Ground-state phase diagram of the hard-core lattice gas on the square lattice

The infinite square lattice consists of the integer points (x, y), with metric R² = x² + y². Each site has an occupation n = 0 or 1, and H = Σ V nᵢnⱼ − Σ μ nᵢ, counting each pair once, with couplings labelled by symmetry class. No two particles may form a pair of class 1, 2, 3 or 4.

class | R² | example | pairs per site
1 | 1 | (0,0) to (1,0) | 2
2 | 2 | (0,0) to (1,1) | 2
3 | 4 | (0,0) to (2,0) | 2
4 | 5 | (0,0) to (2,1) | 4
5 | 8 | (0,0) to (2,2) | 2
6 | 9 | (0,0) to (3,0) | 2

Bound the ground-state energy per site, E₀, for all real V₅, V₆ and μ.

With spatial averages θ = ⟨n⟩ and P = ⟨nᵢnⱼ⟩, the energy per site is E = −μθ + 2V₅P₅ + 2V₆P₆. An inequality that holds in every state of a small cluster can be averaged over all the cluster's symmetry images. That makes it a linear constraint on these moments in any configuration, periodic or not. Below, a, b, c, … are the values on a cluster's sites, in order, and brackets give the classes of their pairs.

On the triangle a (0,0), b (3,0), c (1,2) [ac excluded; bc in class 5; ab in 6], the integer N = a−b+c has ⟨N⟩ = θ and ⟨N²⟩ = 3θ − 2P₅ − 2P₆, so N(N−1) ≥ 0 gives L₁ = θ − P₅ − P₆ ≥ 0.
On the 9-site cluster a (0,0), b (1,0), c (2,0), d (0,1), e (1,1), f (2,1), g (0,2), k (1,2), l (2,2) [ab, ac, ad, ae, af, ag, ak, bc, bd, be, bf, bg, bk, bl, cd, ce, cf, ck, cl, de, df, dg, dk, dl, ef, eg, ek, el, fg, fk, fl, gk, gl, kl excluded; al, cg in 5], N = a+b+c+d+e+f+g+k+l has ⟨N⟩ = 9θ and ⟨N²⟩ = 9θ + 4P₅, so (N−1)(N−2) ≥ 0 gives L₂ = 1 − 9θ + 2P₅ ≥ 0.
On a (1,−1), b (0,0), c (1,0), d (2,0), e (−1,1), f (0,1), g (1,1), k (2,1), l (0,2), m (1,2), o (2,2), add these lines, whose means follow the arrows:
  a + e − 2(b + c + d + f + g + k + l + m + o) → −16θ
  2(bo + dl) − 4ae → 0, in class 5
  −(am + ek) → −2P₆
  ao + eo − (al + de) → 0, in a further class 7, with R² = 10
Over 22 allowed states the least sum is −2, so L₃ = 1 − 8θ − P₆ ≥ 0.
On a (0,−1), b (1,−1), c (−1,0), d (0,0), e (1,0), f (2,0), g (−1,1), k (0,1), l (1,1), m (2,1), o (0,2), p (1,2), r (2,2), add:
  −(a + c + d + e + f + k + l + m + o + p) → −10θ
  am + bg + cp + fo → 4P₅
  ao + cf → 2P₆
  ap + cm − (br + gr) → 0, in class 7
Over 32 allowed states the least sum is −1, so L₄ = 1 − 10θ + 4P₅ + 2P₆ ≥ 0.

These, with the obvious P₅ ≥ 0 and P₆ ≥ 0, enclose a polytope with 6 vertices. As E is linear, its least value at a vertex bounds E₀ from below.

vertex | k with Lₖ = 0 | θ | P₅ | P₆ | E
I | 1 | 0 | 0 | 0 | 0
II | 1, 3 | 1/8 | 1/8 | 0 | (2V₅ − μ)/8
III | 2, 3, 4 | 1/8 | 1/16 | 0 | (V₅ − μ)/8
IV | 1, 2, 3 | 1/9 | 0 | 1/9 | (2V₆ − μ)/9
V | 2, 4 | 1/9 | 0 | 1/18 | (V₆ − μ)/9
VI | 4 | 1/10 | 0 | 0 | −μ/10

Periodic structures realize these:
I: the empty lattice.
II: particles only at (0,0), with periods (2,2), (2,−2) (8-site 2√2×2√2 cell).
III: particles only where 3x − y ≡ 0 mod 8 (8-site cell).
IV: particles only at (0,0), with periods (3,0), (0,3) (9-site 3×3 cell).
V: particles only where 3x − y ≡ 0 mod 9 (9-site cell).
VI: particles only where 3x − y ≡ 0 mod 10 (10-site √10×√10 cell).

As all 6 are realized, the bound is always exact. A realized vertex is a ground state wherever no adjacent vertex (in brackets) is lower:
I: 2V₅ ≥ μ (II), 2V₆ ≥ μ (IV), μ ≤ 0 (VI).
II: μ ≥ 2V₅ (I), V₅ ≤ 0 (III), 16V₆ + μ ≥ 18V₅ (IV).
III: V₅ ≥ 0 (II), 16V₆ + μ ≥ 9V₅ (IV), 8V₆ + μ ≥ 9V₅ (V), μ ≥ 5V₅ (VI).
IV: μ ≥ 2V₆ (I), 18V₅ ≥ 16V₆ + μ (II), 9V₅ ≥ 16V₆ + μ (III), V₆ ≤ 0 (V).
V: 9V₅ ≥ 8V₆ + μ (III), V₆ ≥ 0 (IV), μ ≥ 10V₆ (VI).
VI: μ ≥ 0 (I), 5V₅ ≥ μ (III), 10V₆ ≥ μ (V).

The last table starts from the box in which each moment has its own range, and admits the Lₖ by cluster size. It counts the region's vertices and those that a structure realizes. The searches whose results were kept took 0.1 s, with candidate clusters and inequalities already listed.

inequalities | vertices | realized | relative volume
none | 8 | 1 | 3750
up to 3 sites | 4 | 1 | 625
up to 9 sites | 4 | 2 | 1.10
up to 11 sites | 5 | 4 | 1.02
up to 13 sites | 6 | 6 | 1.00